CH⁶⁺ at a bond length of 1, lowest δ state: a two-sided bound from Temple's inequality, and the terms that raise the lower bound

An electron moves around two fixed nuclei on the z axis: A, of charge 6, at z = −0.5, and B, of charge 1, at z = 0.5. Its distances are a from A and b from B. E is the lowest level with angular momentum 2 about the z axis. In atomic units, without the constant Coulomb energy between A and B,
  H = −∇²/2 + V, with V = −6/a − 1/b.
The task is to bound E from both sides, without a basis set. Proved bounds are rounded outwards at each step, starting from unrounded values. The window and the final percentages come from the printed energies, and a number after “at most” is rounded up.

Use the prolate spheroidal coordinates λ = a + b and μ = a − b, and let p = λ² − μ², so that λ ≥ 1, −1 ≤ μ ≤ 1 and V = 10μ/p − 14λ/p. The lowest state is unique and has no nodes beyond those that its symmetry forces, so it is χ times a function of λ and μ, where χ = (x + iy)². As ∇²χ = 0, ∇²(χf) = χΔf, where Δf = ∇²f + 2∇χ·∇f/χ. Then
  |∇λ|² = 4(λ² − 1)/p, |∇μ|² = 4(1 − μ²)/p, ∇λ·∇μ = 0, Δλ = 24λ/p, Δμ = −24μ/p.

Let E₁ be the next level among states of this form, or the start of their continuum if there is none. On these states (H − E)(H − E₁) ≥ 0, as no level lies between. For a trial state with mean ⟨H⟩ < E₁ and variance σ² = ⟨H²⟩ − ⟨H⟩², that gives
  ⟨H⟩ − σ²/(E₁ − ⟨H⟩) ≤ E ≤ ⟨H⟩ (Temple's inequality).
E₁ may be replaced by a proved lower bound that is still above ⟨H⟩, but not by a variational estimate, which is too high. So first bound E₁ from below.

Give the nuclei shares κ₁ and κ₂ of the kinetic energy, with κ₁ + κ₂ = 1. The two parts are hydrogen-like, with levels −18/(κ₁n²) and −1/(2κ₂n²) for n ≥ 3. At the best split, these add up to −(6/n₁ + 1/n₂)²/2. By Weyl's inequality, n₁ = n₂ = 3 bounds the lowest level, and n₁ = 4, n₂ = 3 the second. This proves E₁ ≥ −121/72 ≥ −1.69.

That argument ignores how much the two nuclei's lowest orbitals overlap. The Birman–Schwinger principle uses it. Let T = (k² − ∇²)/2. The eigenvalues of T⁻¹(1/a) are 1/(kn) for n ≥ 3, and the largest belongs to the Sturmian χ exp(−ka). So in the inner product ⟨f|T|g⟩,
  kT⁻¹(6/a + 1/b) ≤ 7/4 + (6Π₁ + Π₂)/12,
where Π₁ and Π₂ project on the two nuclei's Sturmians. Their overlap is O = (1 + w + 2w²/5 + w³/15) exp(−w), with w = k, so the second largest eigenvalue of 6Π₁ + Π₂ is Λ = 3.5 − √(6.25 + 6O²). At most one level lies below −k²/2 if 7/4 + Λ/12 ≤ k. Iterate, working from unrounded values and rounding k up:
  k | O | Λ | 7/4 + Λ/12
  1.84 | 0.7321 | 0.4234 | 1.7853
  1.79 | 0.7436 | 0.4068 | 1.7839
The condition holds at k = 1.79, which proves E₁ ≥ −1.61.

The better of these is E₁ ≥ −1.61. Now take ψ = χP exp(−S). For any function g,
  H(χg exp(−S)) = χ(Wg + ∇S·∇g − Δg/2) exp(−S), with W = V + ΔS/2 − |∇S|²/2.
The variance is the mean square of Hψ/ψ − ⟨H⟩, the deviation of the local energy. Each round shows how much of it lies in a few regions, but chooses its term by scanning a fixed list of 14 terms for P and 3 for S. A constant in a denominator is tried at two values, and the better is used. Terms are ranked by the lower bound that they give. The best term, one of the next four, the one with the lowest ⟨H⟩ and a few drawn at random are shortlisted and optimized more thoroughly, and the best of them is kept. A large variational calculation, which is no part of the proof, is done first to set the regions and the constants, to measure gains and to judge when to stop.
The tables below are only computed. Those of the shortlists use unrounded values, and leave out near-ties with the best. For each state that is kept, P is optimized again after S is rounded, and ⟨H⟩ and σ² are enclosed by quadrature with rigorous error bounds.

Start with S = 1.106λ + 0.87μ and P = 1. The local energy is
  W = −2.446472(λ² − 1)/p − 1.5138(1 − μ²)/p − 0.728λ/p − 0.44μ/p,
so its mean and variance follow from those of its terms, which are shown rounded:
  term | mean | covariances with the terms so far
  (λ² − 1)/p | 0.9010553 | 0.006368
  (1 − μ²)/p | 0.0989447 | −0.006368, 0.006368
  λ/p | 0.332189 | −0.008703, 0.008703, 0.01499
  μ/p | −0.0286940 | 0.000876, −0.000876, −0.003227, 0.003697
Then ⟨H⟩ ≈ −2.583397 and σ² ≤ 0.00104. Temple's correction is at most 0.00104/0.973 ≤ 0.00107, which proves −2.58447 ≤ E ≤ −2.58339.

Round 1. Of five regions, which may overlap, those with the most variance are:
  region | probability | share of σ² | mean deviation there
  a < 0.8 | 6% | 25% | within ±0.0005
  μ < −0.7 | 8% | 18% | −0.029
  μ > 0.3 | 8% | 41% | −0.045
With S = αλ + βμ, some shortlisted terms for P have these values of ∇S·∇g − Δg/2:
  g = λ³: (12λ − 12αλ² − 48λ³ + 12αλ⁴)/p
  g = μ²: (−4 + 8βμ + 28μ² − 8βμ³)/p
  g = 1/(2 + λ): (4α(1 − λ²)/(2 + λ)² + 12λ/(2 + λ)² + 4(1 − λ²)/(2 + λ)³)/p
  g = λ²: (4 − 8αλ − 28λ² + 8αλ³)/p
  g = λμ²: (4λ(4μ² − 1) + 8βλ(μ − μ³) + 4αμ²(λ² − 1))/p
  g = μ/λ: (4μ/λ³ + 4αμ/λ² + 4β/λ + 20μ/λ − 4αμ − 4βμ²/λ)/p
With all the parameters optimized again for each shortlisted term:
  term | its coefficient | ⟨H⟩ | σ² | lower bound
  λ³ in P | −0.00027 | −2.5835771 | 8.12×10⁻⁴ | −2.584411
  μ² in P | 0.038 | −2.5834867 | 4.07×10⁻⁴ | −2.583905
  1/(2 + λ) in P | −0.33 | −2.5836120 | 6.91×10⁻⁴ | −2.584322
  λ² in P | −0.0033 | −2.5835722 | 7.69×10⁻⁴ | −2.584362
  λμ² in P | 0.016 | −2.5834429 | 5.73×10⁻⁴ | −2.584031
  μ/λ in P | 0.026 | −2.5833695 | 0.00103 | −2.584424
Keep μ² in P, although 1/(2 + λ) in P gives a lower ⟨H⟩. Rounded, S = 1.105λ + 0.85μ and P = 1 + 0.037μ².
Then ⟨H⟩ ≈ −2.5834851 and σ² ≤ 4.09×10⁻⁴. Temple's correction is at most 4.09×10⁻⁴/0.973 ≤ 4.21×10⁻⁴, which proves −2.583907 ≤ E ≤ −2.583485.

Round 2. Of five regions, which may overlap, those with the most variance are:
  region | probability | share of σ² | mean deviation there
  a < 0.8 | 6% | 14% | −0.002
  λ > 5.14 | 9% | 35% | 0.040
  μ > 0.3 | 8% | 10% | −0.003
With S = αλ + βμ, some shortlisted terms for P have these values of ∇S·∇g − Δg/2:
  g = μ³: (12(4μ³ − μ) + 12β(μ² − μ⁴))/p
With all the parameters optimized again for each shortlisted term:
  term | its coefficient | ⟨H⟩ | σ² | lower bound
  μ² in S | no gain (meaning under about 1% of what is left to gain)
  1/(2 + λ) in P | −0.35 | −2.58374202 | 8.65×10⁻⁶ | −2.5837509
  λ³ in P | −0.00029 | −2.58369897 | 1.47×10⁻⁴ | −2.583850
  μ³ in P | 0.0051 | −2.58348714 | 4.00×10⁻⁴ | −2.583898
Keep 1/(2 + λ) in P. Rounded, S = 1.129λ + 0.848μ and P = 1 + 0.034μ² − 0.35/(2 + λ).
Then ⟨H⟩ ≈ −2.583742002 and σ² ≤ 8.81×10⁻⁶. Temple's correction is at most 8.81×10⁻⁶/0.973 ≤ 9.06×10⁻⁶, which proves −2.58375107 ≤ E ≤ −2.58374200.
In one more round, the computed lower bound comes within the search's tolerance of the large calculation's E, and the search stops without proving it.

The window is 9.1×10⁻⁶ wide, at most 3.6×10⁻⁶ of the binding energy below the continuum for this symmetry at 0. The large variational calculation gives E ≈ −2.58374351 and E₁ ≤ −1.51 (computed). So 83% of the window lies below E, and a better bound on E₁ could cut Temple's correction by at most 10%.